# A lower bound from sets of anticommuting Pauli strings: one N–H σ bond and two lone pairs of nitrosamine

Nitrosamine (H₂N₂O, SMILES NN=O, with its heavy atoms numbered from the left). It lies in the xy plane. Bond lengths in Å: N1–H5 1.01. We keep 6 electrons in 4 localized RHF/6-31G* orbitals, and freeze the other 18. Filled in the mean field: 1 = σ(N1–H5), 2 = pz(N1), 3 = p(O). Empty: 4 = σ*(N1–H5). Only the repulsion integrals that round to at least 30 millihartree in size are kept, and the mean field of the others is included in h.

H = Σ h_pq E_pq + ½ Σ (pq|rs) (E_pq E_rs − δ_qr E_ps), where E_pq = a†_p↑ a_q↑ + a†_p↓ a_q↓. It is defined by these rounded integrals, in units of 10 millihartree, with h_pq = h_qp and (pq|rs) = (qp|rs) = (rs|pq). Any others are zero.
h11 = −312, h22 = −266, h33 = −222, h44 = −201, h13 = 2, h14 = −35, h34 = −3
(11|11) = 79, (11|22) = 53, (11|33) = 20, (11|44) = 69, (22|22) = 60, (22|33) = 26, (22|44) = 48, (33|33) = 77, (33|44) = 20, (44|44) = 67
(12|12) = 5, (14|14) = 17
(11|14) = 6, (22|14) = 13, (33|14) = 3, (33|34) = 3
(12|24) = 3

Proved bounds are rounded outwards, and the gaps between them come from the printed numbers. Means, estimates and other approximate numbers below are rounded one at a time, so a list of them can miss its exact total in the last digit, and one that shows as zero may just be small. The bounds and gains that are used to compare choices come from unrounded coefficients, so a proof with rounded ones can differ from them. Choices that are combined are tuned again together, so their gains do not simply add.

The aim is to bound the lowest energy E with three up and three down electrons from below, mainly by using which terms of H anticommute.

## Pauli strings

Give each spin orbital a qubit, and write a string as its 4 up qubits, a dot and its 4 down qubits. The Jordan–Wigner mapping turns an occupation into (1 − Z)/2, and a hop a†_p a_q + a†_q a_p into (XZ…ZX + YZ…ZY)/2, running from p to q. With fixed numbers of up and down electrons, exchanging X and Y in a half that has an even number of each, as all of ours do, leaves a string's mean unchanged, and so does exchanging the two halves, in a ground state that is even or odd under reversing all spins. So we may add up the coefficients of such equivalent strings, and later use whichever of them is convenient. Then E is the mean, in that ground state, of
−705.25 + 141.5 ZIII·IIII + 111.5 IZII·IIII + 117.5 IIZI·IIII + 39 IIIZ·IIII + 24 ZZII·IIII + 10 ZIZI·IIII + 26 ZIIZ·IIII + 19.75 ZIII·ZIII + 26.5 ZIII·IZII + 10 ZIII·IIZI + 34.5 ZIII·IIIZ + 13 IZZI·IIII + 24 IZIZ·IIII + 15 IZII·IZII + 13 IZII·IIZI + 24 IZII·IIIZ + 10 IIZZ·IIII + 19.25 IIZI·IIZI + 10 IIZI·IIIZ + 16.75 IIIZ·IIIZ + 4 XZXI·IIII − 3 XZIX·IIII − 10 XIZX·IIII − 35 XZZX·IIII − 6 XZZX·ZIII − 13 XZZX·IZII − 3 XZZX·IIZI − 3 IIXX·IIII − 3 IIXX·IIZI + 5 XXII·XXII + 6 XXII·IXZX + 17 XZZX·XZZX

Each string P has P² = 1, so 1 ± P = (1 ± P)²/2 is a square. Bounding every string by itself gives E ≥ −705.25 − 813.25 = −1518.5.

## A trial state

H is small enough to diagonalize numerically, so we use the ground state and its energy to choose a short trial state, allowing up to nine configurations and 36 determinants in all. For an upper bound, mix these configurations, where |2220⟩ means a†_1↑ a†_1↓ a†_2↑ a†_2↓ a†_3↑ a†_3↓ acting on the vacuum, and so on:
φ1 = |2220⟩
φ2 = |0222⟩
The determinant |2220⟩ has the energy −2·312 − 2·266 − 2·222 + 79 + 60 + 77 + 4·53 + 4·20 + 4·26 − 2·5 = −998. By the Slater–Condon rules, the lower triangle of ⟨φi|H + 998|φj⟩ is
φ1: 0
φ2: 17, 200
Take ψ = 10 φ1 − φ2. Then ⟨ψ|H + 998|ψ⟩ = −140 and ⟨ψ|ψ⟩ = 101, so E ≤ −998 − 140/101 ≤ −999.38.

## Using the numbers of electrons

A term c P wastes |c| + c ⟨P⟩, which we work out, like the later slacks and sums of squares, from unrounded means. In ψ, the strings with only Z waste about 414.5, and the others waste 104.6. But the numbers of electrons are fixed, so
M↑ = 2 + ZIII·IIII + IZII·IIII + IIZI·IIII + IIIZ·IIII
is zero. So we can add ½ (M B + B M) for any B, which is the product M B without the pairs of strings that anticommute. Each string in B adds its coefficient to all its products with a single Z, so it can reduce several of them at once. We can also subtract a product (1 ± P)(1 ± P′) of commuting strings, which is a square, and wastes little if one factor nearly vanishes in ψ. We let B have a constant, each single Z and each hop with a nonzero (pq|rr), and allow every product in which P and P′ are single Z, or are ZZ that share a Z. We expect good multiples to cancel the strings whose signs are wrong for ψ, and to leave large ones with the right sign, as the next step will need those. To find the multiples, we don't use ψ, but look ahead, and tune them for a high bound together with sets of anticommuting strings of any size, with a small penalty on the products. We keep those multiples throughout, though others may suit single strings or pairs better. With multiples that were tuned numerically, together with anticommuting sets, adding
M↑ (−4.75 − 10 ZIII·IIII − 14 IZII·IIII − 10 IIIZ·IIII − 19.75 IIII·ZIII − 15 IIII·IZII − IIII·IIZI − 9 IIII·IIIZ + 10 XZZX·IIII + 3 IIII·XZZX)
and subtracting
17.5(1 + IIZI·IIII)(1 + IIII·IIZI) + 2(1 − IIIZ·IIII)(1 − IIII·IIIZ) + 5.75(1 + ZIIZ·IIII)(1 + ZIII·IIIZ) + 0.75(1 − IZZI·IIII)(1 − IZII·IIZI)
leaves the constant −774.75 and these strings.

| string | coefficient | mean in ψ |
| --- | --- | --- |
| ZIII·IIII | 77.25 | −0.98 |
| IZII·IIII | 48.75 | −1.00 |
| IIZI·IIII | 75.75 | −1.00 |
| IIIZ·IIII | 0.25 | 0.98 |
| ZIIZ·IIII | 0.25 | −1.00 |
| ZIII·IZII | −8.25 | 0.98 |
| ZIII·IIZI | −10.75 | 0.98 |
| IZZI·IIII | −0.25 | 1.00 |
| IZII·IIZI | −2.25 | 1.00 |
| XZXI·IIII | 4 | 0.00 |
| XZIX·IIII | 7 | 0.00 |
| XZZX·IIII | −9 | 0.00 |
| XZZX·ZIII | −3 | 0.00 |
| XZZX·IZII | −10 | 0.00 |
| XZZX·IIIZ | 3 | 0.00 |
| IIXX·IIII | −3 | 0.00 |
| IIXX·IIZI | −3 | 0.00 |
| XXII·XXII | 5 | 0.00 |
| XXII·IXZX | 6 | 0.00 |
| XZZX·XZZX | 17 | −0.20 |

The products waste about 0.1. Now the strings with only Z waste about 2.4 and the others 66.6, and bounding each by itself gives E ≥ −774.75 − 293.75 = −1068.5.

## Pairs of anticommuting strings

Two strings anticommute when the number of places at which they have different letters, neither of them I, is odd. If all the strings in A = Σ c P anticommute with each other, their cross terms cancel and A² = Σ c². So for any r ≥ √(Σ c²), r + A ≥ (r + A)²/2r ≥ 0, and the whole set costs r in place of Σ |c|. We take r to be that root, rounded up. A small term x that joins a large term z then adds only about x²/2z. So we expect a string whose mean is small to do best with a partner that is large and already has the right sign. A large string can be divided among several sets, and it is best divided in proportion to the sizes of its partners.

Searching numerically through the 104 inequivalent pairs for the best bound, and then dropping any that add little, gives these.

| set | r | slack in ψ |
| --- | --- | --- |
| 30.35 IIZI·IIII + 4 XZXI·IIII | 30.62 | 0.27 |
| 13.7 ZIII·IIII + 7 YZIY·IIII | 15.39 | 1.96 |
| 17.7 ZIII·IIII − 9 XZZX·IIII | 19.86 | 2.51 |
| 5.9 ZIII·IIII − 3 XZZX·ZIII | 6.62 | 0.84 |
| 19.65 ZIII·IIII − 10 XZZX·IZII | 22.05 | 2.79 |
| 5.9 ZIII·IIII + 3 XZZX·IIIZ | 6.62 | 0.84 |
| 22.7 IIZI·IIII − 3 IIYY·IIII | 22.9 | 0.20 |
| 22.7 IIZI·IIII − 3 IIYY·IIZI | 22.9 | 0.20 |
| 22.2 IZII·IIII + 5 XXII·XXII | 22.76 | 0.56 |
| 26.55 IZII·IIII + 6 XXII·IYZY | 27.22 | 0.67 |
| −8.25 ZIII·IZII + 4.2 XZZX·XZZX | 9.26 | 0.34 |
| 14.4 ZIII·IIII + 7.3 XZZX·YZZY | 16.15 | 0.59 |
| −10.75 ZIII·IIZI + 5.5 XZZX·YZZY | 12.08 | 0.45 |

That leaves, outside any set,
0.25 IIIZ·IIII + 0.25 ZIIZ·IIII − 0.25 IZZI·IIII − 2.25 IZII·IIZI
whose sizes add up to 3, with a slack of about 0.50 in ψ.
Hence E ≥ −774.75 − 30.62 − 15.39 − 19.86 − 6.62 − 22.05 − 6.62 − 22.9 − 22.9 − 22.76 − 27.22 − 9.26 − 16.15 − 12.08 − 3 = −1012.18.

## Larger sets

The same square shows that the means of anticommuting strings obey the uncertainty relation Σ ⟨P⟩² ≤ 1. The bound above, with its best shares, would be reached if each string had the mean −c/r of its set, or ±1 outside any set. A larger set can help only if those means break the relation. Repeat the numerical search, with sets of any size. Its result includes seven larger sets. The table has the three with the largest r, and for comparison four random sets, cut to their three largest strings. The last column is what each would add alone to the pairs' bound (computed, not proved).

| source | strings | means that reach the bound | their sum of squares | the same sum in ψ | gain |
| --- | --- | --- | --- | --- | --- |
| the search | IIZI·IIII, XZXI·IIII, IIYY·IIII | −0.99, −0.13, 0.13 | 1.02 | 1.00 | 0.2 |
| the search | ZIII·IIII, XZZX·ZIII, YYII·XXII, XXII·IYZY, XZZX·XZZX | −0.89, 0.45, −0.22, −0.22, −0.45 | 1.30 | 1.00 | 1.7 |
| the search | ZIII·IIII, XZXI·IIII, XZZX·IIII, XXII·XXII, XXII·IYZY | −0.89, −0.13, 0.45, −0.22, −0.22 | 1.11 | 0.96 | 0.7 |
| random | ZIII·IIII, YYII·IYZY, XZZX·YZZY | −0.89, −0.22, −0.45 | 1.05 | 1.00 | 0.3 |
| random | IIIZ·IIII, XZIX·IIII, IIYY·IIZI | −1.00, −0.45, 0.13 | 1.22 | 0.96 | 0.0 |
| random | IIIZ·IIII, XZZX·IZII, IYZY·XXII | −1.00, 0.45, −0.22 | 1.25 | 0.96 | 0.0 |
| random | ZIIZ·IIII, XZXI·IIII, IIYY·IIZI | −1.00, −0.13, 0.13 | 1.03 | 1.00 | 0.0 |

In full, that search gives these sets.

| set | r | slack in ψ |
| --- | --- | --- |
| 75.75 IIZI·IIII + 3.1 XZXI·IIII − 3 IIYY·IIII | 75.88 | 0.13 |
| 15.6 ZIII·IIII + 7 XZIX·IIII + XXII·XXII + XXII·IYZY | 17.16 | 1.87 |
| 20.1 ZIII·IIII + 0.9 XZXI·IIII − 9 XZZX·IIII + 1.3 XXII·XXII + 1.2 XXII·IYZY | 22.12 | 2.42 |
| 14 ZIII·IIII − 6.3 XZZX·IZII + 0.9 YYII·XXII + 0.9 YYII·IYZY | 15.41 | 1.69 |
| 27.55 ZIII·IIII − 3 XZZX·ZIII + 1.8 YYII·XXII + 1.7 XXII·IYZY + 12 XZZX·XZZX | 30.31 | 0.93 |
| −10.75 ZIII·IIZI + 3 XZZX·IIIZ − 3 IIZI·IIXX + 0.7 YYII·IXZX + 5 XZZX·XZZX | 12.62 | 1.09 |
| −8.25 ZIII·IZII − 3.7 XZZX·IZII + 0.5 IYZY·XXII | 9.06 | 0.97 |

That leaves, outside any set,
48.75 IZII·IIII + 0.25 IIIZ·IIII + 0.25 ZIIZ·IIII − 0.25 IZZI·IIII − 2.25 IZII·IIZI
whose sizes add up to 51.75, with a slack of about 0.50 in ψ.
Hence E ≥ −774.75 − 75.88 − 17.16 − 22.12 − 15.41 − 30.31 − 12.62 − 9.06 − 51.75 = −1009.06.

## Result

So −1009.06 ≤ E ≤ −999.38 is proved for this Hamiltonian. The window is 9.68 wide (about 97 millihartree). Diagonalizing in floating point gives E ≈ −999.44, which isn't part of the proof.

# The same method for one N–H σ bond and two lone pairs of nitrosamine with its N1–H5 bond stretched to 1.40 Å

Nitrosamine (H₂N₂O, SMILES NN=O, with its heavy atoms numbered from the left), with its N1–H5 bond stretched from 1.01 to 1.40 Å. It lies in the xy plane. We keep 6 electrons in 4 localized RHF/6-31G* orbitals, and freeze the other 18. Filled in the mean field: 1 = σ(N1–H5), 2 = pz(N1), 3 = p(O). Empty: 4 = σ*(N1–H5). Only the repulsion integrals that round to at least 30 millihartree in size are kept, and the mean field of the others is included in h.

H = Σ h_pq E_pq + ½ Σ (pq|rs) (E_pq E_rs − δ_qr E_ps), where E_pq = a†_p↑ a_q↑ + a†_p↓ a_q↓. It is defined by these rounded integrals, in units of 10 millihartree, with h_pq = h_qp and (pq|rs) = (qp|rs) = (rs|pq). Any others are zero.
h11 = −268, h22 = −256, h33 = −220, h44 = −204, h13 = 2, h14 = −42, h34 = −4
(11|11) = 64, (11|22) = 49, (11|33) = 20, (11|44) = 59, (22|22) = 59, (22|33) = 27, (22|44) = 44, (33|33) = 77, (33|44) = 19, (44|44) = 61
(12|12) = 4, (14|14) = 17
(11|14) = 7, (22|14) = 14, (33|14) = 4, (33|34) = 4

The aim is to bound the lowest energy E with three up and three down electrons from below, mainly by using which terms of H anticommute.

## Pauli strings

Give each spin orbital a qubit, and write a string as its 4 up qubits, a dot and its 4 down qubits. With fixed numbers of up and down electrons, exchanging X and Y in a half that has an even number of each, as all of ours do, leaves a string's mean unchanged, and so does exchanging the two halves, in a ground state that is even or odd under reversing all spins. So we may add up the coefficients of such equivalent strings, and later use whichever of them is convenient. Then E is the mean, in that ground state, of
−675.25 + 118.5 ZIII·IIII + 108.5 IZII·IIII + 115.5 IIZI·IIII + 60 IIIZ·IIII + 22.5 ZZII·IIII + 10 ZIZI·IIII + 21 ZIIZ·IIII + 16 ZIII·ZIII + 24.5 ZIII·IZII + 10 ZIII·IIZI + 29.5 ZIII·IIIZ + 13.5 IZZI·IIII + 22 IZIZ·IIII + 14.75 IZII·IZII + 13.5 IZII·IIZI + 22 IZII·IIIZ + 9.5 IIZZ·IIII + 19.25 IIZI·IIZI + 9.5 IIZI·IIIZ + 15.25 IIIZ·IIIZ + 4 XZXI·IIII − 4 XZIX·IIII − 14 XIZX·IIII − 41 XZZX·IIII − 7 XZZX·ZIII − 14 XZZX·IZII − 4 XZZX·IIZI − 4 IIXX·IIII − 4 IIXX·IIZI + 4 XXII·XXII + 17 XZZX·XZZX

Bounding every string by itself gives E ≥ −675.25 − 792.25 = −1467.5.

## A trial state

H is small enough to diagonalize numerically, so we use the ground state and its energy to choose a short trial state, allowing up to nine configurations and 36 determinants in all. For an upper bound, mix these configurations, where |2220⟩ means a†_1↑ a†_1↓ a†_2↑ a†_2↓ a†_3↑ a†_3↓ acting on the vacuum, and so on:
φ1 = |2220⟩
φ2 = |0222⟩
The determinant |2220⟩ has the energy −2·268 − 2·256 − 2·220 + 64 + 59 + 77 + 4·49 + 4·20 + 4·27 − 2·4 = −912. By the Slater–Condon rules, the lower triangle of ⟨φi|H + 912|φj⟩ is
φ1: 0
φ2: 17, 109
Take ψ = 20 φ1 − 3 φ2. Then ⟨ψ|H + 912|ψ⟩ = −1059 and ⟨ψ|ψ⟩ = 409, so E ≤ −912 − 1059/409 ≤ −914.58.

## Using the numbers of electrons

A term c P wastes |c| + c ⟨P⟩, which we work out, like the later slacks and sums of squares, from unrounded means. In ψ, the strings with only Z waste about 440.9, and the others waste 112.0. But the numbers of electrons are fixed, so
M↑ = 2 + ZIII·IIII + IZII·IIII + IIZI·IIII + IIIZ·IIII
is zero. So we can add ½ (M B + B M) for any B, which is the product M B without the pairs of strings that anticommute. With multiples that were tuned numerically, together with anticommuting sets, adding
M↑ (−34.75 − 7.75 ZIII·IIII − 14.75 IZII·IIII − 2.5 IIZI·IIII − 7 IIIZ·IIII − 16 IIII·ZIII − 14.75 IIII·IZII − 2.25 IIII·IIZI − 7.25 IIII·IIIZ + 14 XZZX·IIII + 6.5 IIII·XZZX)
and subtracting
16.5(1 + IIZI·IIII)(1 + IIII·IIZI) + 1.75(1 − IIIZ·IIII)(1 − IIII·IIIZ) + 6.25(1 + ZIIZ·IIII)(1 + ZIII·IIIZ) + 0.5(1 − IZZI·IIII)(1 − IZII·IIZI)
leaves the constant −801.75 and these strings.

| string | coefficient | mean in ψ |
| --- | --- | --- |
| ZIII·IIII | 36.25 | −0.96 |
| IZII·IIII | 14.75 | −1.00 |
| IIZI·IIII | 38.25 | −1.00 |
| IIIZ·IIII | 0.25 | 0.96 |
| ZIZI·IIII | −0.25 | 0.96 |
| ZIII·IZII | −6.25 | 0.96 |
| ZIII·IIZI | −8.25 | 0.96 |
| IZZI·IIII | −3.25 | 1.00 |
| IZIZ·IIII | 0.25 | −0.96 |
| IZII·IIZI | −3 | 1.00 |
| XZXI·IIII | 4 | 0.00 |
| XZIX·IIII | 10 | 0.00 |
| XZZX·ZIII | −0.5 | 0.00 |
| XZZX·IZII | −7.5 | 0.00 |
| XZZX·IIZI | 2.5 | 0.00 |
| XZZX·IIIZ | 6.5 | 0.00 |
| IIXX·IIII | −4 | 0.00 |
| IIXX·IIZI | −4 | 0.00 |
| XXII·XXII | 4 | 0.00 |
| XZZX·XZZX | 17 | −0.29 |

The products waste about 0.2. Now the strings with only Z waste about 2.7 and the others 55.0, and bounding each by itself gives E ≥ −801.75 − 170.75 = −972.5.

## Pairs of anticommuting strings

Searching numerically through the 99 inequivalent pairs for the best bound, and then dropping any that add little, gives these.

| set | r | slack in ψ |
| --- | --- | --- |
| 13.85 IIZI·IIII + 4 XZXI·IIII | 14.42 | 0.57 |
| 11.65 ZIII·IIII + 10 YZIY·IIII | 15.36 | 4.22 |
| 8.8 ZIII·IIII − 7.5 XZZX·IZII | 11.57 | 3.16 |
| 2.9 ZIII·IIII + 2.5 XZZX·IIZI | 3.83 | 1.06 |
| 7.6 ZIII·IIII + 6.5 XZZX·IIIZ | 10.01 | 2.74 |
| 10.6 IIZI·IIII − 3.1 IIYY·IIII | 11.05 | 0.45 |
| −3.25 IZZI·IIII − 0.9 IIYY·IIII | 3.38 | 0.13 |
| 13.8 IIZI·IIII − 4 IIYY·IIZI | 14.37 | 0.57 |
| 14.75 IZII·IIII + 4 XXII·XXII | 15.29 | 0.54 |
| 5.3 ZIII·IIII + 4.6 XZZX·XZZX | 7.02 | 0.60 |
| −6.25 ZIII·IZII + 5.4 XZZX·XZZX | 8.26 | 0.70 |
| −8.25 ZIII·IIZI + 7 XZZX·XZZX | 10.82 | 0.88 |

That leaves, outside any set,
0.25 IIIZ·IIII − 0.25 ZIZI·IIII + 0.25 IZIZ·IIII − 3 IZII·IIZI − 0.5 XZZX·ZIII
whose sizes add up to 4.25, with a slack of about 1.01 in ψ.
Hence E ≥ −801.75 − 14.42 − 15.36 − 11.57 − 3.83 − 10.01 − 11.05 − 3.38 − 14.37 − 15.29 − 7.02 − 8.26 − 10.82 − 4.25 = −931.38.

## Larger sets

Repeat the numerical search, with sets of any size. Its result includes ten larger sets. The table has the three with the largest r, and for comparison four random sets, cut to their three largest strings. The last column is what each would add alone to the pairs' bound (computed, not proved).

| source | strings | means that reach the bound | their sum of squares | the same sum in ψ | gain |
| --- | --- | --- | --- | --- | --- |
| the search | ZIII·IIII, XZXI·IIII, XZZX·IIIZ, XXII·XXII, XZZX·YZZY | −0.76, −0.28, −0.65, −0.26, −0.65 | 1.57 | 1.00 | 3.3 |
| the search | IIZI·IIII, XZXI·IIII, IIYY·IIZI | −0.96, −0.28, 0.28 | 1.08 | 1.00 | 0.6 |
| the search | IIZI·IIII, XZXI·IIII, IIYY·IIII | −0.96, −0.28, 0.28 | 1.08 | 1.00 | 0.5 |
| random | ZIII·IIZI, IIII·XZXI, IIII·IIYY | 0.76, −0.28, 0.28 | 0.73 | 0.91 | 0.0 |
| random | IZZI·IIII, XZXI·IIII, XXII·XXII | 0.96, −0.28, −0.26 | 1.07 | 1.00 | 0.1 |
| random | IZIZ·IIII, XZZX·IZII, IIXX·IIZI | −1.00, 0.65, 0.28 | 1.50 | 0.91 | 0.1 |
| random | XZZX·ZIII, IIXX·IIII, XZZX·XZZX | 1.00, 0.28, −0.65 | 1.50 | 0.09 | 0.1 |

In full, that search gives these sets.

| set | r | slack in ψ |
| --- | --- | --- |
| −6.25 ZIII·IZII + 0.4 XZXI·IIII − 4.7 XZZX·IZII | 7.84 | 1.87 |
| 17.1 IIZI·IIII + 0.8 XZXI·IIII − 2.5 IIYY·IIII | 17.31 | 0.21 |
| −3.25 IZZI·IIII + 0.2 XZXI·IIII − 0.5 IIYY·IIII | 3.3 | 0.05 |
| 21.15 IIZI·IIII + XZXI·IIII − 3.1 IIYY·IIZI | 21.4 | 0.25 |
| −3 IZII·IIZI + 0.1 IIII·XZXI − 0.4 IIII·IIYY | 3.03 | 0.03 |
| −3.3 ZIII·IIZI + 2.5 XZZX·IIZI + 0.2 IIII·XZXI − 0.6 IIII·IIYY | 4.19 | 1.04 |
| 14.75 IZII·IIII + XXII·XXII | 14.79 | 0.04 |
| 13.3 ZIII·IIII + 10 XZIX·IIII + 1.1 XXII·XXII | 16.68 | 3.97 |
| 3.7 ZIII·IIII − 2.8 XZZX·IZII + 0.3 YYII·XXII | 4.65 | 1.11 |
| −4.95 ZIII·IIZI + 0.3 XZXI·IIII + 1.3 XZZX·IIIZ − 0.9 IIZI·IIXX + 3.5 XZZX·XZZX | 6.28 | 0.52 |
| 19.25 ZIII·IIII + XZXI·IIII + 5.2 XZZX·IIIZ + 1.6 XXII·XXII + 13.5 XZZX·YZZY | 24.16 | 1.80 |

That leaves, outside any set,
0.25 IIIZ·IIII − 0.25 ZIZI·IIII + 0.25 IZIZ·IIII − 0.5 XZZX·ZIII
whose sizes add up to 1.25, with a slack of about 1.01 in ψ.
Hence E ≥ −801.75 − 7.84 − 17.31 − 3.3 − 21.4 − 3.03 − 4.19 − 14.79 − 16.68 − 4.65 − 6.28 − 24.16 − 1.25 = −926.63.

## Result

So −926.63 ≤ E ≤ −914.58 is proved for this Hamiltonian. The window is 12.05 wide (about 121 millihartree). Diagonalizing in floating point gives E ≈ −914.70, which isn't part of the proof.

# The same method for 6 electrons in 4 orbitals of nitrosamine with its N1–H5 bond stretched to 1.65 Å

Nitrosamine (H₂N₂O, SMILES NN=O, with its heavy atoms numbered from the left), with its N1–H5 bond stretched from 1.01 to 1.65 Å. It lies in the xy plane. Bond lengths in Å: N1–N2 1.31. We keep 6 electrons in 4 localized RHF/6-31G* orbitals, and freeze the other 18. Filled in the mean field: 1 = σ(N1–H5), 2 = πz(N1–N2), 3 = p(O). Empty: 4 = σ*(N1–H5). Only the repulsion integrals that round to at least 30 millihartree in size are kept, and the mean field of the others is included in h.

H = Σ h_pq E_pq + ½ Σ (pq|rs) (E_pq E_rs − δ_qr E_ps), where E_pq = a†_p↑ a_q↑ + a†_p↓ a_q↓. It is defined by these rounded integrals, in units of 10 millihartree, with h_pq = h_qp and (pq|rs) = (qp|rs) = (rs|pq). Any others are zero.
h11 = −250, h22 = −252, h33 = −219, h44 = −200, h13 = 2, h14 = −45, h34 = −5
(11|11) = 58, (11|22) = 46, (11|33) = 20, (11|44) = 54, (22|22) = 60, (22|33) = 27, (22|44) = 41, (33|33) = 76, (33|44) = 19, (44|44) = 57
(12|12) = 3, (14|14) = 17
(11|14) = 7, (22|14) = 15, (33|14) = 4, (33|34) = 5, (44|34) = −3

The aim is to bound the lowest energy E with three up and three down electrons from below, mainly by using which terms of H anticommute.

## Pauli strings

Give each spin orbital a qubit, and write a string as its 4 up qubits, a dot and its 4 down qubits. With fixed numbers of up and down electrons, exchanging X and Y in a half that has an even number of each, as all of ours do, leaves a string's mean unchanged, and so does exchanging the two halves, in a ground state that is even or odd under reversing all spins. So we may add up the coefficients of such equivalent strings, and later use whichever of them is convenient. Then E is the mean, in that ground state, of
−661.25 + 111 ZIII·IIII + 109.5 IZII·IIII + 115 IIZI·IIII + 66 IIIZ·IIII + 21.5 ZZII·IIII + 10 ZIZI·IIII + 18.5 ZIIZ·IIII + 14.5 ZIII·ZIII + 23 ZIII·IZII + 10 ZIII·IIZI + 27 ZIII·IIIZ + 13.5 IZZI·IIII + 20.5 IZIZ·IIII + 15 IZII·IZII + 13.5 IZII·IIZI + 20.5 IZII·IIIZ + 9.5 IIZZ·IIII + 19 IIZI·IIZI + 9.5 IIZI·IIIZ + 14.25 IIIZ·IIIZ + 4 XZXI·IIII − 4 XZIX·IIII − 15 XIZX·IIII − 45 XZZX·IIII − 7 XZZX·ZIII − 15 XZZX·IZII − 4 XZZX·IIZI − 8 IIXX·IIII − 5 IIXX·IIZI + 3 IIXX·IIIZ + 3 XXII·XXII + 17 XZZX·XZZX

Bounding every string by itself gives E ≥ −661.25 − 791.25 = −1452.5.

## A trial state

H is small enough to diagonalize numerically, so we use the ground state and its energy to choose a short trial state, allowing up to nine configurations and 36 determinants in all. For an upper bound, mix these configurations, where |2220⟩ means a†_1↑ a†_1↓ a†_2↑ a†_2↓ a†_3↑ a†_3↓ acting on the vacuum, and so on:
φ1 = |2220⟩
φ2 = |0222⟩
The determinant |2220⟩ has the energy −2·250 − 2·252 − 2·219 + 58 + 60 + 76 + 4·46 + 4·20 + 4·27 − 2·3 = −882. By the Slater–Condon rules, the lower triangle of ⟨φi|H + 882|φj⟩ is
φ1: 0
φ2: 17, 81
Take ψ = 10 φ1 − 2 φ2. Then ⟨ψ|H + 882|ψ⟩ = −356 and ⟨ψ|ψ⟩ = 104, so E ≤ −882 − 356/104 ≤ −885.42.

## Using the numbers of electrons

A term c P wastes |c| + c ⟨P⟩, which we work out, like the later slacks and sums of squares, from unrounded means. In ψ, the strings with only Z waste about 443.6, and the others waste 123.5. But the numbers of electrons are fixed, so
M↑ = 2 + ZIII·IIII + IZII·IIII + IIZI·IIII + IIIZ·IIII
is zero. So we can add ½ (M B + B M) for any B, which is the product M B without the pairs of strings that anticommute. With multiples that were tuned numerically, together with anticommuting sets, adding
M↑ (−50 − 13 ZIII·IIII − 8.5 IZII·IIII − 8 IIZI·IIII − 1.5 IIIZ·IIII − 14.5 IIII·ZIII − 12 IIII·IZII − 9.25 IIII·IIZI − 8.5 IIII·IIIZ + 15 XZZX·IIII + 7.5 IIII·XZZX)
and subtracting
3(1 + IZII·IIII)(1 + IIII·IZII) + 9.75(1 + IIZI·IIII)(1 + IIII·IIZI) + 0.5(1 + IIZI·IIII)(1 − IIII·IIIZ) + 1.75(1 − IIIZ·IIII)(1 − IIII·IIIZ) + 4(1 + ZIIZ·IIII)(1 + ZIII·IIIZ) + 7.75(1 + IZIZ·IIII)(1 − IZII·IIZI)
leaves the constant −819 and these strings.

| string | coefficient | mean in ψ |
| --- | --- | --- |
| ZIII·IIII | 6 | −0.92 |
| IZII·IIII | 12.5 | −1.00 |
| IIZI·IIII | 10.5 | −1.00 |
| ZIZI·IIII | −11 | 0.92 |
| ZIII·IZII | −3.5 | 0.92 |
| ZIII·IIZI | −13.75 | 0.92 |
| IZZI·IIII | −3 | 1.00 |
| IZIZ·IIII | 2.75 | −0.92 |
| XZXI·IIII | 4 | 0.00 |
| XZIX·IIII | 11 | 0.00 |
| XZZX·ZIII | 0.5 | 0.00 |
| XZZX·IZII | −7.5 | 0.00 |
| XZZX·IIZI | 3.5 | 0.00 |
| XZZX·IIIZ | 7.5 | 0.00 |
| IIXX·IIII | −8 | 0.00 |
| IIXX·IIZI | −5 | 0.00 |
| IIXX·IIIZ | 3 | 0.00 |
| XXII·XXII | 3 | 0.00 |
| XZZX·XZZX | 17 | −0.38 |

The products waste about 0.3. Now the strings with only Z waste about 2.8 and the others 63.5, and bounding each by itself gives E ≥ −819 − 133 = −952.

## Pairs of anticommuting strings

Searching numerically through the 100 inequivalent pairs for the best bound, and then dropping any that add little, gives these.

| set | r | slack in ψ |
| --- | --- | --- |
| −3 IZZI·IIII + 4 XZXI·IIII | 5 | 2.00 |
| −3.5 ZIII·IZII + 3.5 YZIY·IIII | 4.95 | 1.72 |
| 6 ZIII·IIII − 7.5 XZZX·IZII | 9.61 | 4.07 |
| −4.5 ZIZI·IIII + 3.5 XZZX·IIZI | 5.71 | 1.56 |
| 7.6 IIZI·IIII − 8 IIYY·IIII | 11.04 | 3.44 |
| −6.5 ZIZI·IIII − 5 IIYY·IIZI | 8.21 | 2.21 |
| 2.9 IIZI·IIII + 3 IIYY·IIIZ | 4.18 | 1.28 |
| 7.5 XZIX·IIII + 7.5 IIIZ·XZZX | 10.61 | 10.61 |
| 12.5 IZII·IIII + 3 XXII·XXII | 12.86 | 0.36 |
| −13.75 ZIII·IIZI + 14.2 XZZX·XZZX | 19.77 | 1.62 |
| 2.75 IZIZ·IIII + 2.8 XZZX·XZZX | 3.93 | 0.31 |

That leaves, outside any set,
0.5 XZZX·ZIII
whose sizes add up to 0.5, with a slack of about 0.50 in ψ.
Hence E ≥ −819 − 5 − 4.95 − 9.61 − 5.71 − 11.04 − 8.21 − 4.18 − 10.61 − 12.86 − 19.77 − 3.93 − 0.5 = −915.37.

## Larger sets

Repeat the numerical search, with sets of any size. Its result includes eight larger sets. The table has the three with the largest r, and for comparison four random sets, cut to their three largest strings. The last column is what each would add alone to the pairs' bound (computed, not proved).

| source | strings | means that reach the bound | their sum of squares | the same sum in ψ | gain |
| --- | --- | --- | --- | --- | --- |
| the search | ZIII·IIZI, XZXI·IIII, XZZX·IIIZ, IIZI·IIXX, XZZX·XZZX | 0.70, −0.80, −0.71, 0.61, −0.72 | 2.51 | 1.00 | 6.1 |
| the search | ZIZI·IIII, XZIX·IIII, IIYY·IIII | 0.79, −0.71, 0.72 | 1.65 | 0.85 | 1.1 |
| the search | IIZI·IIII, XZXI·IIII, IIYY·IIIZ | −0.69, −0.80, −0.72 | 1.64 | 1.00 | 1.0 |
| random | ZIZI·IIII, XZIX·IIII, XXII·XXII | 0.79, −0.71, −0.23 | 1.18 | 0.85 | 0.1 |
| random | ZIZI·IIII, XZZX·IZII, IIXX·IIIZ | 0.79, 0.78, −0.72 | 1.76 | 0.85 | 1.2 |
| random | ZIII·IZII, XZZX·ZIII, YZZY·XZZX | 0.71, −1.00, −0.72 | 2.01 | 1.00 | 0.4 |
| random | XZIX·IIII, IIYY·IIZI, IIIZ·XZZX | −0.71, 0.61, −0.71 | 1.37 | 0.00 | 1.3 |

In full, that search gives these sets.

| set | r | slack in ψ |
| --- | --- | --- |
| −3.5 ZIII·IZII + 0.5 XZXI·IIII − 4 XZZX·IZII | 5.34 | 2.11 |
| −2.6 ZIZI·IIII − 3.5 XZZX·IZII − 1.5 IIXX·IIII | 4.62 | 2.22 |
| 2.75 IZIZ·IIII + 2.6 XZZX·IIZI − 1.3 IIXX·IIII | 4.01 | 1.47 |
| −8.4 ZIZI·IIII + 11 XZIX·IIII − 4.8 IIYY·IIII | 14.65 | 6.90 |
| 10.5 IIZI·IIII + XZXI·IIII + 3 IIYY·IIIZ | 10.97 | 0.47 |
| −0.9 ZIII·IIZI + 0.9 XZZX·IIZI + 0.1 IIII·XZXI − 0.4 IIII·IIYY | 1.34 | 0.51 |
| 12.5 IZII·IIII + 1.8 XXII·XXII | 12.63 | 0.13 |
| −12.85 ZIII·IIZI + 1.7 XZXI·IIII + 5.2 XZZX·IIIZ − 5 IIZI·IIXX + 11.8 XZZX·XZZX | 18.96 | 2.56 |
| 6 ZIII·IIII + 0.7 XZXI·IIII + 2.3 XZZX·IIIZ + 1.2 XXII·XXII + 5.2 XZZX·YZZY | 8.39 | 0.85 |

That leaves, outside any set,
−3 IZZI·IIII + 0.5 XZZX·ZIII
whose sizes add up to 3.5, with a slack of about 0.50 in ψ.
Hence E ≥ −819 − 5.34 − 4.62 − 4.01 − 14.65 − 10.97 − 1.34 − 12.63 − 18.96 − 8.39 − 3.5 = −903.41.

## Result

So −903.41 ≤ E ≤ −885.42 is proved for this Hamiltonian. The window is 17.99 wide (about 180 millihartree). Diagonalizing in floating point gives E ≈ −885.50, which isn't part of the proof.